Exactly solvable pieces for the spin-1 Heisenberg model on the kagome lattice

Spins 1 sit on the infinite kagome lattice (3.6.3.6). Its 2D cell has three sites (A1 to A3), and A2(0,1) is A2 shifted by (0,1) cells. Each cell's six bonds are equivalent, with J = 1: A1–A2, A1–A2(0,1), A1–A3, A1–A3(−1,1), A2–A3, A2–A3(−1,0).
H = Σ J Sᵢ·Sⱼ counts each bond once, with ħ = 1. Bound the ground-state energy per site, e.

Decimal bounds are rounded outwards (lower ones down, upper ones up). Gaps and percentages come from the printed numbers.

Let c be the mean of ⟨S·S⟩ over the bonds. There are 2 bonds per site, so e = 2c. An operator inequality on a small piece, averaged over its symmetry copies, constrains c in any state. Minimizing e under such constraints gives a lower bound. A piece's sites are numbered as listed, and a sum of spins shares its letter with its quantum number.

Single bonds allow −2 ≤ c ≤ 1, so e ≥ −4, with the optimum c = −2.

Stars.
(a) On the four-arm star {A1, A2, A3, A2(0,1), A3(−1,1)}, K = S₂+S₃+S₄+S₅ and T = S₁+K give S₁·K = (1/2)T(T+1) − (1/2)K(K+1) − 1, with minimum −5 at (K, T) = (4, 3) (next −4 at (3, 2), then −3 at (2, 1)). Its four bonds give 4c ≥ −5, which the last optimum's −8 violates.
By (a), e = (1/2)(4c) ≥ −5/2, now at c = −5/4.

Simplices.
(b) On the triangle {A1, A2, A3}, T = S₁+S₂+S₃ gives S₁·S₂ + S₁·S₃ + S₂·S₃ = (1/2)T(T+1) − 3, with minimum −3 at T = 0 (next −2 at 1, then 0 at 2). Its three bonds give 3c ≥ −3, which the last optimum's −15/4 violates.
By (b), e = (2/3)(3c) ≥ −2, now at c = −1.

Pieces with weighted inner bonds.
(c) On the bow tie {A1, A2, A3, A2(0,1), A3(−1,1)}, K = S₂+S₃, L = S₄+S₅, M = K+L and T = S₁+M give 2S₁·M + S₄·S₅ + S₂·S₃ = T(T+1) − M(M+1) + (1/2)L(L+1) + (1/2)K(K+1) − 6, with minimum −8 at (K, L, M, T) = (1, 1, 2, 1), (1, 2, 3, 2) and (2, 2, 4, 3) (next −7 at (0, 1, 1, 0) and (0, 2, 2, 1)), up to swapping like groups of sites. Its six bonds, counted with their weights, give 10c ≥ −8, which the last optimum's −10 violates.
By (c), e = (1/5)(10c) ≥ −8/5, now at c = −4/5.

Trial states give upper bounds.
Point the spins in a plane, with A1 at 0°, A2 at 120°, A3 at 240° in every cell. Then c = cos 120°, so e ≤ −1.
Put A3 down and A1 and A2 up in every cell. Then 4 of 6 bonds are antiparallel, so c = −1/3 and e ≤ −2/3 < −0.6666.
On each antiparallel bond, with i up and j down, now apply exp(−2iθ SˣᵢSʸⱼ), and write s = sin θ, u = cos θ. These gates commute, and a partner of spin S shortens a site's mean spin by u^(2S). Summing 2S over a site's partners gives m = 4 (A1, A2) and 8 (A3). With g = uᵐ⁻¹, a gated bond's ⟨S·S⟩ is multiplied by gᵢgⱼ + s(gᵢ + gⱼ), and any other's by u^(2S) for each partner that its ends don't share:
  c = (1/3)u⁴ − (2/3)u¹⁰ − (2/3)su³ − (2/3)su⁷
At s = 0.21, c ≈ −0.47789 and e ≤ −0.9557.
Or isolate the triangle {A1, A2, A3}, repeated in every cell. Rotation-averaged ground states make all other bonds vanish. On {A1, A2, A3}, the levels are those of (b). So e ≤ (−3)/3 = −1.

Each row keeps the pieces above it, except in the last column. Gaps run from the exact fractions above to the −1 of the coplanar state, relative to its magnitude.
pieces added | inequalities kept for these pieces (the strongest for each left side) | e ≥ | gap | e ≥ from these and single bonds
single bonds | 2 | −4.0000 | 300% | −4.0000
stars | 1 | −2.5000 | 150% | −2.5000
simplices | 1 | −2.0000 | 100% | −2.0000
pieces with weighted inner bonds | 2 | −1.6000 | 60% | −1.6000
Of the inequalities kept in all rows together, one isn't printed above, as no bound in the table needs it.

So −1.6000 ≤ e ≤ −1.0000.